Branching on symmetry in a 2-RDM bound: 5 electrons in 6 orbitals of H₂B···H···CH₃ with H1 1.28 Å from B and 1.48 Å from C

The reacting complex H₂B···H···CH₃, with H1 1.28 Å from B and 1.48 Å from C, in a straight line. Bond lengths in Å: B–H4 1.16. We keep 5 electrons in 6 localized ROHF/cc-pVDZ orbitals of the doublet, and freeze the other 12. Filled in the mean field: 1 = σ(B–H4), 2 = σ(B–H1–C). Half filled: 3 = sp(B) − sp(C). Empty: 4 = p(B), 5 = σ*(B–H4), 6 = σ*(H1–B).

H = Σ h_pq E_pq + ½ Σ (pq|rs)(E_pq E_rs − δ_qr E_ps), where E_pq = a_p†a_q + b_p†b_q, and a and b annihilate up and down electrons. Our bounds are for this finite model, defined by these rounded integrals, with h_pq = h_qp, (pq|rs) = (qp|rs) = (rs|pq) and all others zero. Repulsion integrals under 10 were replaced by their mean field. All energies are in millihartree.
h11 = −2051, h22 = −2146, h33 = −1504, h44 = −1621, h55 = −1255, h66 = −1282, h12 = −75, h13 = −36, h15 = −89, h16 = 61, h23 = −117, h25 = −49, h26 = −81, h35 = −40, h36 = 165, h56 = 54
(11|11) = 640, (11|22) = 302, (11|33) = 228, (11|44) = 408, (11|55) = 583, (11|66) = 327, (22|22) = 578, (22|33) = 407, (22|44) = 367, (22|55) = 326, (22|66) = 559, (33|33) = 484, (33|44) = 262, (33|55) = 240, (33|66) = 404, (44|44) = 481, (44|55) = 419, (44|66) = 381, (55|55) = 579, (55|66) = 348, (66|66) = 579
(14|14) = 34, (15|15) = 132, (16|16) = 14, (23|23) = 91, (24|24) = 25, (25|25) = 14, (26|26) = 123, (34|34) = 11, (36|36) = 67, (45|45) = 29, (46|46) = 22, (56|56) = 16
(11|12) = 10, (11|13) = −23, (11|15) = −52, (11|23) = 68, (11|25) = 24, (11|26) = −39, (11|35) = 24, (11|36) = −69, (11|56) = −10, (22|13) = 19, (22|15) = 55, (22|16) = −26, (22|23) = 49, (22|26) = 102, (22|36) = −21, (22|56) = −11, (33|13) = 21, (33|15) = 31, (33|16) = −10, (33|23) = −68, (33|26) = 24, (33|36) = 68, (44|12) = 13, (44|15) = 72, (44|16) = −11, (44|23) = 85, (44|26) = −39, (44|36) = −78, (55|13) = −21, (55|15) = −47, (55|23) = 76, (55|25) = 16, (55|26) = −40, (55|35) = 18, (55|36) = −74, (66|13) = 15, (66|15) = 60, (66|16) = −22, (66|23) = 41, (66|26) = 105, (66|36) = −21
(13|15) = 13, (14|24) = 15, (14|45) = 28, (14|46) = −14, (15|23) = 20, (15|26) = −11, (15|35) = −13, (15|36) = −18, (16|56) = 12, (23|26) = −16, (23|36) = −64, (24|34) = 16, (24|45) = 12, (24|46) = −20, (25|35) = 10, (25|56) = −12, (26|36) = 21, (34|46) = −15, (35|56) = −10, (45|46) = −12

We want a narrow window on the energy E of the lowest doublet. Does symmetry help more than further positivity conditions? The variational 2-RDM (two-electron reduced density matrix) lower bound, or bootstrap, is a semidefinite program. Its unknowns are the one- and two-body moments (expectation values), and it minimizes ⟨H⟩ under conditions that the true state meets. The moments that it finds, the minimizer, need not be those of any state. They can be taken real, and averaged over spin rotations and the changes of orbitals' signs that leave H unchanged. For an open shell, averaging over rotations makes the program smaller but the bound weaker. We start with the sum rules ⟨N⟩ = 5, ⟨E_pq N⟩ = 5⟨E_pq⟩ and ⟨S²⟩ = ¾, and with ⟨O†O⟩ ≥ 0 for every O that removes two electrons (the P condition), adds two (Q) or moves one (G). Our plan from the start is to branch on a symmetry. In the first step we compare that with some cheap conditions, and then we set a target for the gap. At each later step we try further conditions, going on to larger ones, up to a limit, if none gains much. We shortlist them by their results, and from that list keep the cheapest that meets the target, or else the cheapest that gains at least nine tenths as much as the best.

For orbital 1, say, n1 = E11, m1 = 2 − n1, q1 = n1 − 1, S1 is its spin, and z1, s1 and d1 project on zero, single and double occupation. A configuration lists the number of electrons in each orbital. The upper bound comes from a trial state, here the lowest doublet eigenvector, at −6324.119. Its main configurations, with their weights rounded down, are 221000 97.5%, 211001 0.83%, 021020 0.62%, 201002 0.49%, 021200 0.09%, 111200 0.05%. Numbers are computed in floating point unless they are called proved. Proved bounds are rounded outwards. Unproved energies and gains can be off by 1 in their last digit, as we round them so that they add up. Working uses the printed numbers, an expectation value given without working uses the unrounded moments, and a 0 may be a small number rounded.

Step 1. P, Q and G give −6330.544, which leaves a gap of 6.425. We show a few of the moments, rounded, in units of 10⁻⁴. We mostly pick ones that differ a lot from the trial state's, or that a test below depends on.
moment | meaning | trial state | minimizer
n4 | electrons in p(B) | 50 | 276
q3 | excess electrons in orbital 3 | −3 | −159
s3 | orbital 3 singly occupied | 9976 | 9820
z2 | σ(B–H1–C) empty | 57 | 119
m1m2 | holes in σ(B–H4) times holes in σ(B–H1–C) | 14 | 204
S2·S3 | spin correlation of σ(B–H1–C) and orbital 3 | −41 | −110
E32 | an electron from σ(B–H1–C) to orbital 3 | −256 | −442
Against the trial state, the minimizer changes the terms of H that move no electrons by +12.11. Among the others, it saves most on moving an electron from σ(B–H1–C) to σ*(H1–B) (−3.84), then an electron from σ(B–H1–C) to orbital 3 (−3.67), then a pair from σ(B–H1–C) to σ*(H1–B) (−2.59).

To find the numbered tests, we scan thousands of simple inequalities at the minimizer, and pick a few that it breaks, favouring short ones with a large estimated gain.

(1) The spin of σ(B–H1–C) can't pair fully with orbital 3 and σ*(H1–B) at once. They have spin j ≤ 1, and its product with a spin ½ is at least −(j + 1)/2. So S2·(S3 + S6) ≥ −s2.
⟨s2 + S2·S3 + S2·S6⟩ = 40 + (−110) + 2 = −68, which is impossible. The trial state gives 85.

Erdahl's T1 condition is ⟨O†O + OO†⟩ ≥ 0 for any sum O of products of three annihilators. The three-body terms cancel. T2 is like T1, but for products of a creator followed by two annihilators. Braces limit O to some orbitals. Three sets in braces give the orbitals for each of O's three factors. Doublet or quartet limits O to that spin. We can ask that a few orbitals have a positive reduced density matrix, with only the electron numbers and spins that the other orbitals can complete. Its higher moments are new unknowns, shared with any other condition on those orbitals.
A condition's cost is its number of Lagrange multipliers: one for an equation or inequality, and r(r + 1)/2 for each spin block with r rows, which makes 2034 for P, Q and G. Its least eigenvalue is that of its matrix at the current minimizer, in the moments' units, with a row for each distinct product of operators. Its gain is the rise in the bound when we add it and solve again. A density matrix has a row for each allowed state. Higher moments are chosen to make the least eigenvalue as large as possible, even where kept conditions share them.
To search for good orbitals for a type of condition, we estimate the gains of many choices, solve with up to three of the most promising, and list the best. Other candidates may just take the orbitals of a numbered test. In all we solve with 9 conditions, and list 5.
condition | cost | least eigenvalue | gain
T1 on {2,3,6} | 37 | −42 | 1.764
(1) for every choice of orbitals | 60 | – | 0.329
quartet T2 on {1,2,3,6} | 300 | −87 | 2.049
T1 on {1,2}{3,4}{3,5,6} | 308 | −45 | 1.918
density matrices of {1,2,3}, {2,3,4} and {2,3,6} | 312 | −5.4 | 3.529

Now consider symmetry. Every term of H changes the number of electrons in {4} by an even amount, so an eigenstate can be taken to have a definite parity there, which is that of the number of singly occupied orbitals.
{4} is even in the trial state, which requires −s4 = 0. The minimizer has ⟨−s4⟩ = −107, which shows that it mixes in the other parity.

We can add the density matrix of such a set with both parities, or branch: solve once with only its even states and once with only its odd ones, and take the lower of the two bounds.
orbitals | both parities | even | odd | gain
{4} | −6330.544 | −6329.720 | −6255.342 | 0.824
As planned, we branch on {4}, which gains less than the best of the conditions above, even though we put a low cap on their cost. Adding all of T1 instead would gain 4.318 at a cost of 2695. The odd branch is already above the trial state, so only the even one needs more work, and its gap is 5.601. We set a target of 0.5. From now on, a density matrix keeps only the states that can occur in that branch.

Step 2.
moment | meaning | trial state | minimizer
n4 | electrons in p(B) | 50 | 149
m1m2 | holes in σ(B–H4) times holes in σ(B–H1–C) | 14 | 183
S1·S3 | spin correlation of σ(B–H4) and orbital 3 | 1 | 37
S3·S5 | spin correlation of orbital 3 and σ*(B–H4) | 0 | 38
E62² | a pair from σ(B–H1–C) to σ*(H1–B) | −1405 | −1626

(2) While σ(B–H4) holds one electron, the other orbitals have spin 0 or 1, to make ½ in all. Then S1·S = ½(S² + S1² − (S − S1)²) is ¾ or −¼. So S1·S ≤ ¾ s1.
⟨S1·S⟩ = ⟨¾ s1 + S1·S2 + S1·S3 + S1·S4 + S1·S5 + S1·S6⟩ = ¾(22) + 12 + 37 + 0 + (−3) + 3 = 65.5
⟨¾ s1 − S1·S⟩ = ¾(22) − 65.5 = −49, which is impossible. The trial state gives 7.8.

(3) Let T = S1 + S5, the spin of σ(B–H4) and σ*(B–H4), and R = S − T. They must couple to spin ½, so T·S = ½(S² + T² − R²) is 0 if T² = 0, and otherwise has these ranges: T² = ¾, −¼ to ¾; T² = 2, −½ to 1. So T² − T·S ≥ 0.
⟨T·R⟩ = ⟨S1·S2 + S1·S3 + S1·S4 + S1·S6 + S2·S5 + S3·S5 + S4·S5 + S5·S6⟩ = 12 + 37 + 0 + 3 + (−3) + 38 + 0 + 4 = 91
With T·S = T² + T·R, ⟨T² − T·S⟩ = ⟨−T·R⟩ = −91, which is impossible. The trial state gives 4.4.

(4) The spin of orbital 3 can couple to σ*(B–H4) only while that holds one electron, and S3·S5 is −¾ in a singlet and ¼ in a triplet. So S3·S5 ≤ ¼ s5.
⟨¼ s5 − S3·S5⟩ = ¼(10) − 38 = −35.5, which is impossible. The trial state gives 2.

We solve with 17 conditions, and list 9.
condition | cost | least eigenvalue | gain
(3) alone | 1 | – | 1.079
(4) alone | 1 | – | 0.304
(2) for every choice of orbitals | 6 | – | 0.880
(3) for every choice of orbitals | 15 | – | 1.094
quartet T1 on {1,2,3,4,6} | 55 | −22 | 0.538
T1 on {2,3,4,6} | 220 | −36 | 1.717
doublet T2 on {1,2,3}†{1,2}{1,5} | 231 | −46 | 0.943
density matrices of {1,2,3}, {2,3,4} and {2,3,6} | 247 | −4.7 | 2.842
quartet T2 on {1,2,3,6} | 300 | −53 | 1.420
We keep the density matrices of {1,2,3}, {2,3,4} and {2,3,6}, and the gap falls to 2.759.

Step 3.
moment | meaning | trial state | minimizer
n4 | electrons in p(B) | 50 | 120
m1m2 | holes in σ(B–H4) times holes in σ(B–H1–C) | 14 | 168
m1n4 | holes in σ(B–H4) times electrons in p(B) | 51 | 154
m1n5 | holes in σ(B–H4) times electrons in σ*(B–H4) | 267 | 316
E41E42 | electrons from σ(B–H4) to p(B) and from σ(B–H1–C) to p(B) | −331 | −765

(5) An odd number of electrons in σ(B–H4), p(B) and σ*(B–H4) leaves a net spin. With Y = m1 − n4 − n5 + 1 and T = S1 − S4 + S5, Y + 2Tz is odd, so its square is at least 1, and averaging over rotations gives 3Y² + 4T² ≥ 3.
⟨Y²⟩ = ⟨1 + 3 m1 − n4 − n5 + 2 z1 + 2 d4 + 2 d5 − 2 m1n4 − 2 m1n5 + 2 n4n5⟩ = 10000 + 3(191) − 120 − 166 + 2(87) + 2(60) + 2(77) − 2(154) − 2(316) + 2(66) = 9927
⟨T²⟩ = ⟨¾ s1 + ¾ s4 + ¾ s5 − 2 S1·S4 + 2 S1·S5 − 2 S4·S5⟩ = ¾(18) + ¾(0) + ¾(13) − 2(0) + 2(−6) − 2(0) = 11.25
⟨3Y² + 4T² − 3⟩ = 3(9927) + 4(11.25) − 30000 = −174, which is impossible. The trial state gives 36. Mixing in 174/210 ≈ 83% of the trial state would repair it, so alone it can close at most that much of the gap.

We solve with 16 conditions, and list 8.
condition | cost | least eigenvalue | gain
(5) alone | 1 | – | 0.183
T1 on {1,4,5} | 37 | −7.2 | 0.313
density matrix of {1,4,5} | 39 | −1.5 | 0.321
quartet T1 on {1,2,3,4,5} | 55 | −11 | 0.441
T1 on {2,3,4,6} | 220 | −3.8 | 0.035
density matrices of {1,2,4}, {1,2,5} and {1,2,6} | 247 | −6.6 | 0.870
quartet T2 on {1,2,4,5} | 300 | −16 | 0.552
doublet T2 on {1,2,3,5,6}†{5}{1,2,5} | 325 | −28 | 0.385
The last addition has cut the gain of T1 on {2,3,4,6} from 1.717 to 0.035. We keep the density matrices of {1,2,4}, {1,2,5} and {1,2,6}, and the gap falls to 1.889.

Step 4.
moment | meaning | trial state | minimizer
n4 | electrons in p(B) | 50 | 82
q3 | excess electrons in orbital 3 | −3 | −26
S3·S5 | spin correlation of orbital 3 and σ*(B–H4) | 0 | 10
E51E63 | electrons from σ(B–H4) to σ*(B–H4) and from orbital 3 to σ*(H1–B) | 171 | 344
E53E65 | electrons from orbital 3 to σ*(B–H4) and from σ*(B–H4) to σ*(H1–B) | 2 | 31
Against the trial state, the minimizer changes the terms of H that move no electrons by +3.17. Among the others, it saves most on moving two electrons from σ(B–H4) and orbital 3 to σ*(B–H4) and σ*(H1–B) (−0.62), then a pair from σ(B–H4) to p(B) (−0.60), then an electron from σ(B–H1–C) to orbital 3 (−0.55).

(6) While σ*(B–H4) holds one electron, the other orbitals have spin 0 or 1, to make ½ in all. Then S5·S = ½(S² + S5² − (S − S5)²) is ¾ or −¼. So S5·S ≤ ¾ s5.
⟨S5·S⟩ = ⟨¾ s5 + S1·S5 + S2·S5 + S3·S5 + S4·S5 + S5·S6⟩ = ¾(15) + (−6) + (−2) + 10 + 0 + 7 = 20.25
⟨¾ s5 − S5·S⟩ = ¾(15) − 20.25 = −9, which is impossible. The trial state gives 4.4.

(7) This tests the amplitude for moving an electron from orbital 3 to σ*(H1–B) with the T2 operators u = E53a5, v = E56a5, w = n5a3 and x = n5a6, writing (u,v) for ⟨u†v + vu†⟩.
(u,u) = ⟨n5 − d5 − 2 S3·S5⟩ = 162 − 74 − 2(10) = 68
(v,v) = ⟨n5 − d5 − 2 S5·S6⟩ = 162 − 74 − 2(7) = 74
(w,w) = ⟨n5 + 2 d5⟩ = 162 + 2(74) = 310
(x,x) = ⟨n5 + 2 d5⟩ = 162 + 2(74) = 310
(u,v) = ⟨½ E63n5 + E53E65⟩ = ½(−27) + 31 = 17.5
(u,w) = ⟨−½ n5 − d5⟩ = −½(162) − 74 = −155
(u,x) = 0
(v,w) = 0
(v,x) = ⟨−½ n5 − d5⟩ = −½(162) − 74 = −155
(w,x) = 0
For O = 2u − 2v + w − x, (O,O) = 4(68) + 4(74) + 310 + 310 − 8(17.5) + 4(−155) − 4(0) − 4(0) + 4(−155) − 2(0) = −192, which is impossible. The trial state gives 45.

T2′ extends T2 by letting each of its two squares add its own single annihilators, on any of the same orbitals, to O.
We solve with 28 conditions, and list 12. From a long list like this one we also drop some at random, but never the best of all.
condition | cost | least eigenvalue | gain
(6) for every choice of orbitals | 6 | – | 0.024
(7) with any coefficients | 10 | −20 | 0.038
quartet T2 on {1,5,6} | 45 | −2.4 | 0.017
density matrices of {2,4,5}, {3,4,5} and {4,5,6} | 117 | −2.1 | 0.067
quartet T1 | 210 | −3.1 | 0.083
density matrix of {2,3,4,5} | 272 | −0.97 | 0.155
quartet T2 on {1,2,4,5} | 300 | −4.7 | 0.058
T1 on {1,2,3,5,6} | 875 | −22 | 0.448
T2′ on {1,2,5,6}†{3,5}{1,3,5} | 981 | −17 | 0.210
all of T1 | 2695 | −24 | 0.899
T2 on {1,2,5,6}†{1,2,3}{3,5,6} | 2874 | −25 | 0.509
T2′ on {3,4,5,6} | 2928 | −24 | 0.108
We keep all of T1, and the gap falls to 0.990.

Step 5.
moment | meaning | trial state | minimizer
n4 | electrons in p(B) | 50 | 72
m1m2 | holes in σ(B–H4) times holes in σ(B–H1–C) | 14 | 53
m1n4 | holes in σ(B–H4) times electrons in p(B) | 51 | 86
E41E42 | electrons from σ(B–H4) to p(B) and from σ(B–H1–C) to p(B) | −331 | −461
E51E63 | electrons from σ(B–H4) to σ*(B–H4) and from orbital 3 to σ*(H1–B) | 171 | 272

We solve with 11 conditions, and list 7.
condition | cost | least eigenvalue | gain
T2 on {4}†{4}{5} | 4 | 0 | 0.000
density matrix of {1,2,4,5} | 272 | −0.16 | 0.115
density matrices of {1,2,4,5} and {2,4,5,6} | 544 | −0.17 | 0.121
doublet T2 on {1,2,3,5}†{1,2,3}{3,5,6} | 2346 | −7.2 | 0.059
T2 on {1,2,5,6}†{1,2,3}{3,5,6} | 2874 | −7.4 | 0.108
T2 on {1,2,3,5,6}†{3,5,6}{1,2,5,6} | 6085 | −9.2 | 0.227
T2 on {1,2,3,5,6}†{2,5,6}{1,2,3,5,6} | 6600 | −9.1 | 0.268
We keep T2 on {1,2,3,5,6}†{2,5,6}{1,2,3,5,6}, and the gap falls to 0.722.

In one more step we solve with 4 conditions, but the one that we would keep narrows the gap by only 4%. We stop without it.

The bound falls short of the target. Without branching, the same additions and the density matrix of {4} with both parities would leave 0.835. For comparison, the even branch would leave 1.848 with all of T1 at a cost of 2695, or 0.096 with all of T2′ at a cost of 30201.

For the member of the multiplet with Sz = S, which S₊ annihilates, instead of the average over rotations, P, Q and G alone would cost 5772 and leave an energy gap of 2.017.

For the conditions that we kept, the Lagrange multipliers write H as a constant plus terms with nonnegative expectation values (a sum-of-squares certificate, too long to print). Rounding them and the trial state, checking in exact arithmetic and rounding the result outwards proves that the odd branch is at least −6255.343, and that −6324.842 ≤ E ≤ −6324.119.
Evaluating the certificate in the trial state shows where the remaining gap is, rounded so as to add up: 0.049 in P, 0.039 in Q, 0.110 in G, 0.096 in the density matrices of {1,2,3}, {2,3,4} and {2,3,6}, 0.041 in the density matrices of {1,2,4}, {1,2,5} and {1,2,6}, 0.203 in all of T1 and 0.184 in T2 on {1,2,3,5,6}†{2,5,6}{1,2,3,5,6}. The other condition has under 0.001.